Contact forces on a line: energy bounds for ABCD with masses 2 : 3 : 1 : 1

Particles on a continuous line, at zero total momentum, have H = Σpᵢ²/2mᵢ − Σgᵢⱼ δ(xᵢ − xⱼ), with ħ = 1, masses m_A = 2, m_B = 3, m_C = 1 and m_D = 1, and couplings g_AB = 3, g_AC = 1, g_AD = 4, g_BC = 3, g_BD = 1 and g_CD = 2. Bound the bottom E of the spectrum of ABCD, and test its stability.

Bounds given as decimals are rounded outwards (lower ones down, upper ones up), and decimal values of ε down. Percentages come from the printed numbers.

Pairs. If the kinetic energy is shared out as Σaᵢⱼpᵢⱼ², with pᵢⱼ conjugate to xᵢ − xⱼ, each attractive pair contributes at least −g²/4a. With μ the reduced mass, the naive a = 1/(6μ) drops the pairs' overall motion, and Hall and Post's a = (mᵢ + mⱼ)/(2μΣm) does not. Their optimized version also mixes spectators' momenta into each pᵢⱼ (particles are numbered alphabetically). Percentages are gaps to the best upper bound, relative to its size.
The attractive pairs AB, AC, AD, BC, BD and CD get a = (5/36, 1/4, 1/4, 2/9, 2/9, 1/3) and E ≥ −81/5 − 1 − 16 − 81/8 − 9/8 − 3 = −949/20 (113%), or a = (25/84, 9/28, 9/28, 8/21, 8/21, 2/7) and E ≥ −189/25 − 7/9 − 112/9 − 189/32 − 21/32 − 7/2 ≥ −30.85 (39%). With p₁₂ = (p₁ − p₂)/2 − (11/84)p₃ + (1/14)p₄, p₁₃ = (p₁ − p₃)/2 + (17/87)p₂ + (41/174)p₄, p₁₄ = (p₁ − p₄)/2 + (4/17)p₂ + (11/68)p₃, p₂₃ = (p₂ − p₃)/2 + (45/152)p₁ + (35/152)p₄, p₂₄ = (p₂ − p₄)/2 + (13/74)p₁ + (33/148)p₃ and p₃₄ = (p₃ − p₄)/2 − (19/218)p₁ − (1/109)p₂, the shares can be a = (0.3278, 0.1554, 0.5512, 0.4421, 0.1449, 0.3495), rounded down, and E ≥ −25.41 (14%).

Orderings. Cut space into the orderings of the particles, and split each contact's g into shares y and y′ for the two orderings that meet there. In one ordering, give the particles numbers u that step up by y from left to right. Completing the squares |∂ᵢΨ + 2mᵢuᵢΨ|², with Σmu shifted to 0, absorbs those shares and leaves the energy ε = −2[Σmu² − (Σmu)²/Σm], so E ≥ min ε. One choice is y = g/2. Another is Barta's, 2mᵢuᵢ = −∂ᵢ ln ψ for ψ = exp(−Σκᵢⱼ|xᵢ − xⱼ|) with κ = μg, and then ε is ψ's local energy. Mirror images are counted together.
Here κ = 18/5 (AB), 2/3 (AC), 8/3 (AD), 9/4 (BC), 3/4 (BD) and 1 (CD).
ordering | ε for y = g/2 | 2mu from ψ | its ε
ABCD | −180/7 | −104/15, 3/5, 23/12, 53/12 | −23.67
ABDC | −96/7 | −104/15, 3/5, 29/12, 47/12 | −22.67
ACBD | −97/7 | −104/15, −31/12, 51/10, 53/12 | −29.45
ACDB | −75/7 | −104/15, −31/12, 35/12, 33/5 | −26.87
ADBC | −178/7 | −104/15, 11/12, 21/10, 47/12 | −20.85
ADCB | −348/7 | −104/15, 11/12, −7/12, 33/5 | −19.87
BACD | −117/7 | −33/5, 4/15, 23/12, 53/12 | −18.87
BADC | −276/7 | −33/5, 4/15, 29/12, 47/12 | −17.87
BCAD | −187/7 | −33/5, 7/12, 8/5, 53/12 | −17.83
BDAC | −160/7 | −33/5, −35/12, 28/5, 47/12 | −27.03
CABD | −82/7 | −47/12, −28/5, 51/10, 53/12 | −29.60
CBAD | −216/7 | −47/12, −21/10, 8/5, 53/12 | −18.80
Halving is limited by ADCB, where u = (0, 2, 3, 9/2) and E ≥ −2[295/4 − (37/2)²/7] = −348/7 (123%). Barta's choice is limited by CABD, and gives E ≥ −29.60 (33%).

Best shares. Maximizing min ε, with y + y′ ≥ g at each contact, is a convex problem, whose solution is rounded here. The last column compares its multipliers with the orderings' probabilities in the best one-term trial state, each rounded so that they add up to 1.
ordering | y | ε | probability
ABCD | 1.605, 1.122, 1.059 | −22.34 | 0.087 / 0.082
ABDC | 1.785, 1.014, 0.941 | −22.35 | 0.093 / 0.093
ACBD | 0.407, 1.878, 1.121 | −22.35 | 0.069 / 0.060
ACDB | 0.463, 2.317, −0.121 | −22.34 | 0.041 / 0.038
ADBC | 2.198, −0.014, 1.637 | −22.34 | 0.091 / 0.094
ADCB | 1.998, −0.317, 1.363 | −22.34 | 0.051 / 0.053
BACD | 1.395, 0.797, 1.414 | −22.33 | 0.077 / 0.082
BADC | 1.215, 1.519, 0.586 | −22.34 | 0.087 / 0.093
BCAD | 1.498, 0.203, 2.002 | −22.34 | 0.075 / 0.084
BDAC | −0.176, 2.481, 0.537 | −22.35 | 0.073 / 0.067
CABD | 0.593, 1.911, 1.176 | −22.34 | 0.118 / 0.106
CBAD | 1.502, 1.089, 1.802 | −22.34 | 0.138 / 0.148
So E ≥ −22.35, and with six decimals in y, E ≥ −22.337 (0.41%, 0.1 s).

Upper bounds. The state exp(−Σ c × gap between neighbours) is continuous if each rate c depends only on the two groups that the gap separates, and an ordering then has weight Π1/c, as does its mirror image.
Barta's ψ has c = 104/15 (A|BCD), 33/5 (B|ACD), 47/12 (C|ABD), 53/12 (D|ABC), 19/3 (AB|CD), 571/60 (AC|BD) and 361/60 (AD|BC), and the weighted mean of its unrounded ε gives E ≤ −22.06. Rates (6.9, 6.9, 3.9, 4.4, 6.6, 9.1, 6.5) give −22.167, and a sum of six such terms gives −22.245 (7.0 s).

Result. The same method bounds the fragments, whose energies are the break-up thresholds. For the whole cluster, −22.337 ≤ E ≤ −22.245. The thresholds obey E(ABD) ≥ −13.246, E(ABC) ≥ −10.675, E(BC) + E(AD) ≥ −8.709 and E(ACD) ≥ −7.827, and the rest are no lower than the last, so ABCD is stable by at least 8.9.